Magnetization steps of spins 3/2 on a ring of 6 with one edge capped

All 7 sites have spin s = 3/2. H = Σ J Sᵢ·Sⱼ over 8 bonds:
J = 3 on 1–2, 1–6, 2–3, 3–4, 4–5, 5–6
J = 1 on 1–7, 2–7
Bound the lowest energy E(S) of each total spin. With M the total Sᶻ, which M are provably the ground state's in H − hM?

Bounds on E(S) are rounded outwards (lower ones down, upper ones up), and the largest ε is rounded up. Gaps, steps and percentages come from the printed numbers.

The polarized state has E(21/2) = 6×6.75 + 2×2.25 = 45. A magnon Σ uᵢS⁻ᵢ lowers this by ε if εuᵢ = Σⱼ J sⱼ(uᵢ − uⱼ). Here Σⱼ J sⱼ is 10.5 on {1,2}, 9 on {3,4,5,6} and 3 on {7}, which leads to ε(ε³ − (45/2)ε² + 135ε − 1701/8)(ε³ − (75/2)ε² + (837/2)ε − 9963/8) = 0. The largest ε is the top root of ε³ − (75/2)ε² + (837/2)ε − 9963/8, just under 18.5987. With each spin split into 2s spins 1/2, magnons are bosons whose hard cores and SᶻSᶻ repulsion (J > 0) only raise the energy, so E(21/2 − k) ≥ 45 − 18.5987k, and ε is the saturation field.

For S = 5/2, split H − 0.3M into solvable pieces, whose minima add up to a lower bound. S(A) sums the spins on the sites A, and a ⊗ b → c gives the sizes of two spins and of their sum. M′ is a piece's own M:
  0.3 S₁·S₆ − 0.3M′ is least at 3/2 ⊗ 3/2 → 0: 0.3×(−3.75) − 0.3×0 = −1.125; likewise S₂·S₃
  0.4 S₄·S₅ − 0.3M′ is least at 3/2 ⊗ 3/2 → 0: 0.4×(−3.75) − 0.3×0 = −1.5
  S₁·S(2,6) is least at 3/2 ⊗ 3 → 3/2: −6; likewise S₂·S(1,3)
  1.7 S₃·S(2,4) is least at 3/2 ⊗ 3 → 3/2: 1.7×(−6) = −10.2; likewise S₆·S(1,5)
  1.3 S₄·S(3,5) is least at 3/2 ⊗ 3 → 3/2: 1.3×(−6) = −7.8; likewise S₅·S(4,6)
  0.5 S(1,2,7)² is least at spin 1/2: 0.5×0.75 = 0.375
Bonds in several pieces get their full J: 3×1 = 3 on 1–2; 1.7 + 1 + 0.3 = 3 on 1–6; 1.7 + 1.3 = 3 on 3–4; 2×1.3 + 0.4 = 3 on 4–5 (and bonds equivalent by symmetry). The pieces' fields total 0.3 on 1…6; 0 on 7. The field missing on single spins costs at most 0.3×(3/2) = 0.45. Subtract the squares' s(s+1) terms, 5.625. The sum is −2×1.125 − 1.5 − 2×6 − 2×10.2 − 2×7.8 + 0.375 − 0.45 − 5.625 = −57.45, so at M = S, E(S) ≥ −57.45 + 0.3S.

A moment bound minimizes ⟨H⟩ requiring only ⟨O†O⟩ ≥ 0 for spin polynomials O of a given degree (at degree 3, scalars and vectors on connected sites), and that S² acts as S(S+1) in the moments used. From degree 2 it also uses two facts about a sector's lowest state: ⟨[H, Sᵢ·Sⱼ×Sₖ]⟩ = 0, and ⟨[O, [H, O]]⟩ ≥ 0 for O = Σ c Sᵢ·Sⱼ. At S = 5/2 the sizes are 12 (<0.1 s), 135 (0.1 s) and 429 (0.2 s) moments. Certified bounds on E(S), with the pieces retuned for each S:
S | multiplets | magnons ≥ | pieces ≥ | degree 1 ≥ | degree 2 ≥ | degree 3 ≥ | trial ≤
19/2 | 6 | 26.401 | 25.500 | 2.295 | 25.945 | 26.401 | 26.402
17/2 | 21 | 7.802 | 7.500 | −13.508 | 8.935 | 9.506 | 9.568
15/2 | 56 | −10.797 | −10.500 | −27.307 | −6.037 | −5.452 | −5.347
13/2 | 119 | −29.395 | −24.000 | −39.103 | −18.970 | −18.435 | −18.312
11/2 | 210 | −47.994 | −36.000 | −48.894 | −29.851 | −29.408 | −29.279
9/2 | 315 | −66.593 | −48.000 | −56.680 | −38.675 | −38.330 | −38.213
7/2 | 400 | −85.191 | −54.000 | −62.454 | −45.435 | −45.158 | −45.062
5/2 | 426 | −103.790 | −56.667 | −66.207 | −50.104 | −49.872 | −49.798
3/2 | 364 | −122.389 | −57.000 | −67.917 | −52.641 | −52.436 | −52.403
1/2 | 210 | −140.987 | −57.000 | −67.457 | −51.595 | −51.393 | −51.340

Relative to the spectrum's width, about 45 + 52.403 = 97.403, the worst gaps to the trial energies are 92% for magnons (at S = 1/2), 10% for pieces (at S = 9/2), 25% for degree 1 (at S = 19/2), 0.71% for degree 2 (at S = 15/2) and 0.13% for degree 3 (at S = 11/2).

M = S is lowest wherever its trial energy − hS is below the lower bound − hS′ of every other spin S′. That proves these steps below saturation:
  M = 3/2 between h = 0 and −49.872 + 52.403 = 2.531
  M = 5/2 between h = −49.798 + 52.436 = 2.638 and −45.158 + 49.798 = 4.64
  M = 7/2 between h = −45.062 + 49.872 = 4.81 and −38.33 + 45.062 = 6.732
  M = 9/2 between h = −38.213 + 45.158 = 6.945 and −29.408 + 38.213 = 8.805
  M = 11/2 between h = −29.279 + 38.33 = 9.051 and −18.435 + 29.279 = 10.844
  M = 13/2 between h = −18.312 + 29.408 = 11.096 and −5.452 + 18.312 = 12.86
  M = 15/2 between h = −5.347 + 18.435 = 13.088 and 9.506 + 5.347 = 14.853
  M = 17/2 between h = 9.568 + 5.452 = 15.02 and 26.401 − 9.568 = 16.833
  M = 19/2 between h = 26.402 − 9.506 = 16.896 and 45 − 26.402 = 18.598
The widest of these, at 1/7 of the full M, spans 14% of the saturation field. With the upper and lower bounds swapped, the same test shows that S = 1/2 is never lowest at any h ≥ 0.